Three strictly correlated electrons in a dot of 12 squares

In the continuous plane, the density ρ is constant on unit squares, listed with their lowest corners: A (1,0) 0.15, B (2,0) 0.1, C (0,1) 0.15, D (1,1) 0.1, E (2,1) 0.25, F (3,1) 0.4, G (4,1) 0.35, H (2,2) 0.4, J (3,2) 0.35, K (1,3) 0.45, L (3,3) 0.15, M (3,4) 0.15. Pairs at distance d repel with w = 1/d. V is the least mean repulsion of any plan, a joint distribution of the 3 positions with density ρ.

Bounds on V are rounded outwards (lower ones down, upper ones up). Gaps come from the printed numbers.

With ∫rρ = (8.25, 6.65) and ∫r²ρ = 44.70, the mean d² of a pair is at most about (44.70 − 112.29/3) = 7.27, which would need a fixed centre of mass. As w is falling and convex in d², V ≥ 1.112.

A plan on cell centres becomes a continuous one, with the same distances, when all particles slide together across their cells. This one gives V ≤ 1.372:
probability | cells | d² | repulsion, rounded
0.15 | AGH | 10, 5, 5 | 0.3162 + 0.4472 + 0.4472 = 1.2106
0.1 | BJK | 5, 10, 5 | 0.4472 + 0.3162 + 0.4472 = 1.2106
0.1 | CFH | 9, 5, 2 | 0.3333 + 0.4472 + 0.7071 = 1.4876
0.05 | CFL | 9, 13, 4 | 0.3333 + 0.2774 + 0.5000 = 1.1107
0.1 | DFL | 4, 8, 4 | 0.5000 + 0.3536 + 0.5000 = 1.3536
0.1 | EGK | 4, 5, 13 | 0.5000 + 0.4472 + 0.2774 = 1.2246
0.15 | EJK | 2, 5, 5 | 0.7071 + 0.4472 + 0.4472 = 1.6015
0.15 | FHM | 2, 9, 5 | 0.7071 + 0.3333 + 0.4472 = 1.4876
0.1 | GJK | 2, 13, 5 | 0.7071 + 0.2774 + 0.4472 = 1.4317

For a lower bound, take any plan and round each coordinate up or down at random, independently and without bias, to a mesh of spacing h. That adds a variance of h²/6 on average, so if w″ ≤ κ the repulsion rises by at most κh²/6 for each pair and axis, or κh² in all. Lowering 1/d to (3c² − d²)/(2c³) for d < c makes κ = 2/c³. Whatever the plan, each cell's weight goes equally to its corners, giving node occupations m. So for any potential u on the nodes, the rounded plan costs at least the mesh bound, Σmu + min(repulsion − Σu), minimized over all their configurations. For h = 1 and c = 2.5, with an optimal u rounded:
y = 0, x = 1, 2, 3: m = 0.0375, 0.0625, 0.025; u = 0.035, 0.128, 0.18
y = 1, x = 0, 1, 2, 3, 4, 5: m = 0.0375, 0.1, 0.15, 0.1875, 0.1875, 0.0875; u = 0, 0.16, 0.306, 0.38, 0.301, 0.121
y = 2, x = 0, 1, 2, 3, 4, 5: m = 0.0375, 0.0625, 0.1875, 0.35, 0.275, 0.0875; u = 0.031, 0.219, 0.419, 0.492, 0.38, 0.18
y = 3, x = 1, 2, 3, 4: m = 0.1125, 0.2125, 0.225, 0.125; u = 0.194, 0.371, 0.419, 0.306
y = 4, x = 1, 2, 3, 4: m = 0.1125, 0.1125, 0.075, 0.075; u = 0.075, 0.194, 0.219, 0.16
y = 5, x = 3, 4: m = 0.0375, 0.0375; u = 0.031, 0
Rounded down, Σmu is 0.8928 and the minimum is 0.2467, with particles at (1, 1), (4, 2) and (3, 3).

Finer meshes, with upper bounds from sliding plans across cells of side h (the best of which stands for V in gap/V), give
h | nodes | c | mesh bound | κh², rounded up | V ≥ | V ≤ | gap/V | time
1 | 25 | 2.5 | 1.139 | 0.128 | 1.011 | 1.372 | 28% | 0.02 s
1/2 | 73 | 2.1 | 1.219 | 0.054 | 1.165 | 1.288 | 9.7% | 0.06 s
1/3 | 145 | 2 | 1.237 | 0.028 | 1.209 | 1.277 | 5.4% | 0.3 s
1/4 | 241 | 1.9 | 1.249 | 0.019 | 1.230 | 1.273 | 3.4% | 1 s
1/6 | 505 | 1.9 | 1.2511 | 0.0081 | 1.2430 | 1.2699 | 2.1% | 11 s

Averages over the finest plan (uncertified):
one electron in | the others' centre | nearest neighbour
A, around (1.5, 0.5) | (3.1, 2.4) | 2.5
B, around (2.5, 0.5) | (2.5, 2.9) | 2.1
C, around (0.5, 1.5) | (3.4, 2.2) | 2.7
D, around (1.5, 1.5) | (3.7, 2.3) | 2.0
E, around (2.5, 1.5) | (3.0, 2.9) | 1.9
F, around (3.5, 1.5) | (2.3, 2.7) | 1.8
G, around (4.5, 1.5) | (2.1, 2.4) | 2.0
H, around (2.5, 2.5) | (3.0, 2.0) | 1.9
J, around (3.5, 2.5) | (2.2, 2.1) | 1.9
K, around (1.5, 3.5) | (3.3, 1.7) | 2.3
L, around (3.5, 3.5) | (2.3, 1.7) | 2.0
M, around (3.5, 4.5) | (3.0, 1.8) | 2.6